Onsager's bound for Ac³³⁺

In atomic units and in the continuum, 56 electrons around a fixed charge 89 have H = Σ (pᵢ²/2 − 89/rᵢ) + Σ 1/rᵢⱼ, with 1540 pairs. Bound the lowest energy E.

Final and intermediate bounds are rounded outwards (lower ones down, upper ones up), with their coefficients rounded in the safe direction. Gaps and percentages come from the printed numbers.

1. Bare shells. The repulsion is positive and can be dropped. The levels −7921/(2n²), with 2n² places each, fill as 2, 8, 18, 28, so E ≥ −(7921/2)·(2 + 8/4 + 18/9 + 28/16) = −245551/8 ≥ −30700.

2. Screened shells. Let v = δ/(e^(δr) − 1). Lowering the centrifugal 1/r² to v² + δv makes −89v solvable (Eckart), with levels −(89/n − nδ/2)²/2 for all ℓ < n. Once n²δ ≥ 178 a level counts as 0, which is higher. Their filled sum is at least
S = −(89 − δ/2)² − 4(89/2 − δ)² − 9(89/3 − 3δ/2)² − 14(89/4 − 2δ)² = −245551/8 + 2492δ − 161δ²/2.
A cloud with potential Q(1/r − v) turns p²/2 − 89/r into Q/89 of the screened operator plus 1 − Q/89 of the bare one, and each is filled separately.

3. Onsager's inequality. The kernel (1 − e^(−μr))/r < 1/r is positive definite, and completing its square about a potential u(r)/r with u(0) = 0 gives Σ 1/rᵢⱼ ≥ Σ u(rᵢ)/rᵢ − ½∫(u′² + u″²/μ²)dr − 28μ. For u = Q(1 − rv) the integral term is Q²(δ + δ³/(5μ²))(15 − π²)/36, and (15 − π²)/36 < 1/7. The best μ/δ is near (Q²/490)^(1/3). Here and below, the rows show the best Q from a scan of integers, and a few others.
Q = 28, μ = 1.2δ: E ≥ (28/89)S − (61/89)·30700 − (784/7 + 784/(35·1.2²) + 56·1.2/2)δ ≥ −30700 + 622.8δ − 25.33δ², at least −26880 for δ = 12.
Q = 42, μ = 1.5δ: E ≥ (42/89)S − (47/89)·30700 − (1764/7 + 1764/(35·1.5²) + 56·1.5/2)δ ≥ −30700 + 859.6δ − 37.99δ², at least −25850 for δ = 11.
Q = 56, μ = 1.9δ: E ≥ (56/89)S − (33/89)·30700 − (3136/7 + 3136/(35·1.9²) + 56·1.9/2)δ ≥ −30700 + 1041δ − 50.66δ², at least −25360 for δ = 10.
Q = 65, μ = 2.1δ: E ≥ (65/89)S − (24/89)·30700 − (4225/7 + 4225/(35·2.1²) + 56·2.1/2)δ ≥ −30700 + 1130δ − 58.80δ², at least −25280 for δ = 9.6.

4. A trial state. For this bound, take the filling 1s² 2p⁶ 2s² 3d¹⁰ 3s² 3p⁶ 4f¹⁴ 4s² 4p⁶ 4d⁶, which needn't be the atom's own. Average over determinants and drop exchange. By Newton's theorem each pair repels by at most ⟨1/r⟩ of its later member, so each subshell sees a point charge Z* and can be hydrogenic. Within a nodeless one there is a further factor 1 − C(4n, 2n)/16ⁿ, at most 5/8 for 1s, 0.73 for 2p, 0.78 for 3d and 0.81 for 4f. Some combination of hydrogenic 3d and 4d is orthogonal to the 3d already chosen, and serves as 4d with energy at most −Z*²/32; likewise for 2s, 3s, 3p, 4s and 4p.
1s²: Z* = 89 − 5/16 = 88.6875, energy −2·88.6875²/2 ≤ −7865
2p⁶: Z* = 89 − 2 − 2.5·0.73 = 85.175, energy −6·85.175²/8 ≤ −5441
2s²: Z* = 89 − 8 − 0.5 = 80.5, energy −2·80.5²/8 ≤ −1620
3d¹⁰: Z* = 89 − 10 − 4.5·0.78 = 75.49, energy −10·75.49²/18 ≤ −3165
3s²: Z* = 89 − 20 − 0.5 = 68.5, energy −2·68.5²/18 ≤ −521
3p⁶: Z* = 89 − 22 − 2.5 = 64.5, energy −6·64.5²/18 ≤ −1386
4f¹⁴: Z* = 89 − 28 − 6.5·0.81 = 55.735, energy −14·55.735²/32 ≤ −1359
4s²: Z* = 89 − 42 − 0.5 = 46.5, energy −2·46.5²/32 ≤ −135
4p⁶: Z* = 89 − 44 − 2.5 = 42.5, energy −6·42.5²/32 ≤ −338
4d⁶: Z* = 89 − 50 − 2.5 = 36.5, energy −6·36.5²/32 ≤ −249
The sum is −22079, and rounding up, E ≤ −22070.

Result: −25280 ≤ E ≤ −22070. Relative to the trial state's total binding, 22070, the gaps are 39.1% (no repulsion) and 14.5% (Onsager). Screening with Q = 65 closes 62.8% of the first gap.

Uncertified slack: at Q = 65 and δ = 9.6 the true one-particle levels are 1s² −3657, 2s² −712, 2p⁶ −706, 3s² −203, 3p⁶ −198, 3d¹⁰ −187, 4s² −63, 4p⁶ −60, 4d¹⁰ −52, 4f¹⁰ −40. They sum to about −17844, against (65/89)S − (24/89)·30700 ≈ −18642, so step 2 loses 798. A numerical mean field with exchange gives −23184, which is 1114 below the trial bound. That leaves 1298 of the gap 3210 to Onsager's step and that estimate's own error.

Rescaling step 1 shows that a state with kinetic energy T has a nuclear attraction of at most 2√(30700T). In the state of energy E, T = −E ≥ 22070 by the virial theorem, and the repulsion is the attraction less 2T. That falls with T here, so ⟨Σ 1/rᵢⱼ⟩ ≤ 2√(30700·22070) − 2·22070 ≤ 7920.

Second case. Onsager's bound for Ds⁵⁴⁺. 56 electrons around a fixed charge 110 have H = Σ (pᵢ²/2 − 110/rᵢ) + Σ 1/rᵢⱼ, with 1540 pairs.

1. Bare shells. The levels −6050/n², with 2n² places each, fill as 2, 8, 18, 28, so E ≥ −6050·(2 + 8/4 + 18/9 + 28/16) = −93775/2 ≥ −46890.

2. Screened shells. Their filled sum is at least
S = −(110 − δ/2)² − 4(55 − δ)² − 9(110/3 − 3δ/2)² − 14(55/2 − 2δ)² = −93775/2 + 3080δ − 161δ²/2.

3. Onsager's inequality. The kernel (1 − e^(−μr))/r < 1/r is positive definite, and completing its square about a potential u(r)/r with u(0) = 0 gives Σ 1/rᵢⱼ ≥ Σ u(rᵢ)/rᵢ − ½∫(u′² + u″²/μ²)dr − 28μ. The best μ/δ is near (Q²/490)^(1/3).
Q = 28, μ = 1.2δ: E ≥ (14/55)S − (41/55)·46890 − (784/7 + 784/(35·1.2²) + 56·1.2/2)δ ≥ −46890 + 622.8δ − 20.50δ², at least −42170 for δ = 15.
Q = 42, μ = 1.5δ: E ≥ (21/55)S − (34/55)·46890 − (1764/7 + 1764/(35·1.5²) + 56·1.5/2)δ ≥ −46890 + 859.6δ − 30.74δ², at least −40890 for δ = 14.
Q = 56, μ = 1.9δ: E ≥ (28/55)S − (27/55)·46890 − (3136/7 + 3136/(35·1.9²) + 56·1.9/2)δ ≥ −46890 + 1041δ − 40.99δ², at least −40290 for δ = 13.
Q = 65, μ = 2.1δ: E ≥ (13/22)S − (9/22)·46890 − (4225/7 + 4225/(35·2.1²) + 56·2.1/2)δ ≥ −46890 + 1130δ − 47.57δ², at least −40190 for δ = 12.

4. A trial state.
1s²: Z* = 110 − 5/16 = 109.6875, energy −2·109.6875²/2 ≤ −12031
2p⁶: Z* = 110 − 2 − 2.5·0.73 = 106.175, energy −6·106.175²/8 ≤ −8454
2s²: Z* = 110 − 8 − 0.5 = 101.5, energy −2·101.5²/8 ≤ −2575
3d¹⁰: Z* = 110 − 10 − 4.5·0.78 = 96.49, energy −10·96.49²/18 ≤ −5172
3s²: Z* = 110 − 20 − 0.5 = 89.5, energy −2·89.5²/18 ≤ −890
3p⁶: Z* = 110 − 22 − 2.5 = 85.5, energy −6·85.5²/18 ≤ −2436
4f¹⁴: Z* = 110 − 28 − 6.5·0.81 = 76.735, energy −14·76.735²/32 ≤ −2576
4s²: Z* = 110 − 42 − 0.5 = 67.5, energy −2·67.5²/32 ≤ −284
4p⁶: Z* = 110 − 44 − 2.5 = 63.5, energy −6·63.5²/32 ≤ −756
4d⁶: Z* = 110 − 50 − 2.5 = 57.5, energy −6·57.5²/32 ≤ −619
The sum is −35793, and rounding up, E ≤ −35790.

Result: −40190 ≤ E ≤ −35790. Relative to the trial state's total binding, 35790, the gaps are 31.0% (no repulsion) and 12.3% (Onsager). Screening with Q = 65 closes 60.4% of the first gap.

Uncertified slack: at Q = 65 and δ = 12 the true one-particle levels are 1s² −5671, 2s² −1165, 2p⁶ −1158, 3s² −376, 3p⁶ −370, 3d¹⁰ −357, 4s² −147, 4p⁶ −142, 4d¹⁰ −132, 4f¹⁰ −116. They sum to about −30788, against (13/22)S − (9/22)·46890 ≈ −31898, so step 2 loses 1110. A numerical mean field with exchange gives −37340, which is 1550 below the trial bound. That leaves 1740 of the gap 4400 to Onsager's step and that estimate's own error.